10 repelling beads joined by 12 springs

Classical beads a to j move in three dimensions. Each of the springs ab, aj, bc, bj, cd, ci, de, ef, ei, fg, fh, gh has the energy r²/2, and each of the 45 pairs of beads adds −ln r, r being their distance. Springs can cross. Enclose the lowest energy E₀.

Bounds are rounded outwards (lower ones down, upper ones up), the best c down, and energies in other dimensions up. Gaps come from the printed bounds.

For any w > 0, −ln r ≥ m(w) − wr²/2 with m = (1 + ln w)/2, and equality at w = 1/r². Giving each pair a weight w leaves Σ m(w) plus a quadratic form in the positions, with the matrix Ω = L − L(w), where L is the springs' graph Laplacian and L(w) that of the weights. So Ω ⪰ 0 proves E₀ ≥ Σ m(w).

Equal weights. The degrees are 2, 3, 3, 2, 3, 3, 2, 2, 2, 2, and det(λ − L) = λ(λ − 2)(λ − 3)²(λ − 5)(λ² − 4λ + 2)(λ³ − 7λ² + 12λ − 2). Its lowest nonzero root, 0.18639, must cover the eigenvalue 10w of L(w), so w = 0.01863 (rounded down) and E₀ ≥ −67.12.

Paths. There are 12, 10, 10, 5, 4, 4 pairs at graph distances D = 1, 2, 3, 4, 5, 6. Try w = c/D². By Cauchy–Schwarz a pair's r² is at most D times the sum of r² along a shortest path, so it loads each spring there by c/D, shared equally among such paths. The loads, divided by c, are
bc ef: 1 + 4/2 + 5/3 + 3/4 + 4/5 + 4/6 = 6.8833
cd ci de ei: 1 + 2/2 + 3/3 + (5/2)/4 + 2/5 + 2/6 = 4.3583
ab bj fg fh: 1 + 1/2 + 2/3 + 1/4 + 1/5 + 2/6 = 2.95
aj gh: 1
Loads up to 1 keep Ω ⪰ 0, so c ≈ 0.1453. The unrounded c gives m ≈ −0.4646, −1.1577, −1.5632, −1.8508, −2.0740, −2.2563 and E₀ ≥ −59.36. Testing Ω directly allows c = 0.205, for −51.62.

Free weights. E is convex in the Gram matrix of the beads, so its minimum in 9 dimensions is easy to find, and its unrounded distances give the best w, here rounded down.
pairs | D | r | w | m
ab bj fg fh | 1 | 1.572 | 0.404 | 0.0468
aj gh | 1 | 0.901 | 1.23 | 0.6035
bc ef | 1 | 2.965 | 0.113 | −0.5902
cd ci de ei | 1 | 1.994 | 0.251 | −0.1912
ac cj eg eh | 2 | 4.494 | 0.0495 | −1.0029
bd bi df fi | 2 | 4.900 | 0.0416 | −1.0898
ce | 2 | 3.792 | 0.0695 | −0.8332
di | 2 | 1.233 | 0.658 | 0.2907
ad ai dg dh dj gi hi ij | 3 | 6.413 | 0.0243 | −1.3586
be cf | 3 | 6.757 | 0.0218 | −1.4129
ae cg ch ej | 4 | 8.276 | 0.0145 | −1.6168
bf | 4 | 9.723 | 0.0105 | −1.7782
af bg bh fj | 5 | 11.238 | 0.00791 | −1.9198
ag ah gj hj | 6 | 12.752 | 0.00614 | −2.0465
Ω has the diagonal 0.233, 1.948, 2.166, 0.66, 2.166, 1.948, 0.233, 0.233, 0.66, 0.233, and exact elimination finds only the positive pivots 0.233, 0.425, 0.793, 0.224, 0.283, 0.373, 0.002, 0.001, 0.001. So E₀ ≥ −47.270. Weights of 14 digits (<0.01 s) give −47.223338, and with the best of 150 descents in 3D,
−47.223338 ≤ E₀ ≤ −47.223330.

Relative to the spring energy, which the virial theorem fixes at 22.5, the gap is 88% with equal weights, 54% with paths, 20% with the best c and under 0.0001% with free weights. The relaxed optimum spans 4 dimensions (numerically), with Σx² = 217, 0.760, 0.406, 0.406 along its principal axes. The best energies found in 1D (−40.5018) and in 2D (−47.2229) obey the same bound.